Two electrons in Li₂H₂⁶⁺, with neighbouring nuclei 0.4 bohr apart

Nuclei of charges 3, 1, 3 and 1 are fixed in order round a rhombus of side 0.4 bohr, starting at a 120° corner. In atomic units and in the continuum, an electron has h = −∇²/2 − Σ Zₖ/rₖ. Bound the lowest level E of H = h₁ + h₂ + 1/r₁₂.

Final and intermediate bounds are rounded outwards (lower ones down, upper ones up). Gaps come from the printed bounds.

1. The united atom. Sharing the kinetic energy and the repulsion as 3/8, 1/8, 3/8, 1/8 makes H an average of ions of charge 8. Their bare ground state has ⟨r₁₂⟩ = 35/128, so Bazley's projection gives E ≥ −64 + min(128/35, 24) = −2112/35 ≥ −60.35.

2. The two lowest levels e₁ and e₂ of h. With K = (κ² − ∇²)/2, each 1/rₖ is K/κ on e^(−κrₖ) and at most K/(2κ) on its K-orthogonal complement (Coulomb Sturmians). In K's inner product their normalized overlap is S = (1 + κd)e^(−κd) at distance d. So h's nth level is at least −κ²/2 if Σ Zₖ + λₙ ≤ 2κ, where λₙ is the nth largest eigenvalue of SₖₗZₗ.
At κ = 6.12, S is at most 0.2982 (d = 0.4) and 0.0755 (d = 0.4√3), and λ₁ is at most the largest row sum with the weights 1, 0.57, 1, 0.57:
nuclei 1 and 3: 3 + 4.14·0.2982 ≤ 4.235
nuclei 2 and 4: 1 + (6·0.2982 + 0.57·0.0755)/0.57 ≤ 4.215
As 8 + 4.235 ≤ 2·6.12, e₁ ≥ −6.12²/2 ≥ −18.73.
At κ = 4.88, S, rounded up by less than 0.001, is 0.420 and 0.150, and by interlacing λ₂ is at most the largest absolute row sum after subtracting 0.419 from every S:
nuclei 1 and 3: 3·0.581 + 5·0.001 = 1.748
nuclei 2 and 4: 0.581 + 6·0.001 + 0.27 = 0.857
As 8 + 1.748 ≤ 2·4.88, e₂ ≥ −11.91. Without repulsion, E ≥ −2·18.73 = −37.46.

3. Projecting on the unknown orbital. With Δ = e₂ − e₁, the dipole sum rule limits each coordinate's variance in h's ground state to 1/(2Δ), so ⟨r₁₂⟩ ≤ √(3/Δ) for two electrons in it. Bazley's bound 2e₁ + min(√(Δ/3), Δ) rises with both levels, so their lower bounds may stand in.
E ≥ −2·18.73 + min(√(6.82/3), 6.82) ≥ −35.96.

4. A trial state. Put both electrons in (1 + s)e^(−s) at the centre of charge, with s = 5.8r. Its kinetic energy is (3/14)·5.8², its self-repulsion is (5373/12544)·5.8, and its potential is 5.8·v(s), with v = 1/s − (1/s + 19/14 + 5s/7 + s²/7)e^(−2s).
Charge 6 at distance 0.2: s = 1.16 and v ≥ 0.54366.
Charge 2 at distance 0.4√(3/4): s ≤ 2.0092 and v ≥ 0.42818.
So E ≤ (3/7)·5.8² − 11.6·(6·0.54366 + 2·0.42818) + (5373/12544)·5.8 ≤ −30.87.

Result: −35.96 ≤ E ≤ −30.87. Relative to the trial state's total binding, 30.87, the gaps are 95.5% (united atom), 21.3% (no repulsion) and 16.5% (sum rule). A Gaussian basis gives e₁ ≈ −17.24 and e₂ ≈ −8.53 (uncertified), with which step 3 would give −32.78. Every triplet lies above −18.73 − 11.91 = −30.64, so at least 0.23 above E.

Second case. Nuclei of charges 3, 1, 3 and 1 are fixed in order round a rhombus of side 0.8 bohr, starting at a 120° corner.

1. The united atom. As in the last case.

2. The two lowest levels e₁ and e₂ of h.
At κ = 5.61, S is at most 0.0618 (d = 0.8) and 0.0037 (d = 0.8√3), and λ₁ is at most the largest row sum with the weights 1, 0.17, 1, 0.17:
nuclei 1 and 3: 3 + 3.34·0.0618 ≤ 3.207
nuclei 2 and 4: 1 + (6·0.0618 + 0.17·0.0037)/0.17 ≤ 3.185
As 8 + 3.207 ≤ 2·5.61, e₁ ≥ −5.61²/2 ≥ −15.74.
At κ = 5.40, S, rounded up by less than 0.001, is 0.071 and 0.005, and by interlacing λ₂ is at most the largest absolute row sum after subtracting 0.070 from every S:
nuclei 1 and 3: 3·0.93 + 5·0.001 = 2.795
nuclei 2 and 4: 0.93 + 6·0.001 + 0.066 = 1.002
As 8 + 2.795 ≤ 2·5.40, e₂ ≥ −14.58. Without repulsion, E ≥ −2·15.74 = −31.48.

3. Projecting on the unknown orbital.
E ≥ −2·15.74 + min(√(1.16/3), 1.16) ≥ −30.86.

4. A trial state. Put both electrons in (1 + s)e^(−s) at the centre of charge, with s = 3.8r. Its kinetic energy is (3/14)·3.8², its self-repulsion is (5373/12544)·3.8, and its potential is 3.8·v(s), with v = 1/s − (1/s + 19/14 + 5s/7 + s²/7)e^(−2s).
Charge 6 at distance 0.4: s = 1.52 and v ≥ 0.49378.
Charge 2 at distance 0.8√(3/4): s ≤ 2.6328 and v ≥ 0.35601.
So E ≤ (3/7)·3.8² − 7.6·(6·0.49378 + 2·0.35601) + (5373/12544)·3.8 ≤ −20.11.

Result: −30.86 ≤ E ≤ −20.11. Relative to the trial state's total binding, 20.11, the gaps are 200% (united atom), 56.5% (no repulsion) and 53.5% (sum rule). A Gaussian basis gives e₁ ≈ −11.79 and e₂ ≈ −8.47 (uncertified), with which step 3 would give −22.53.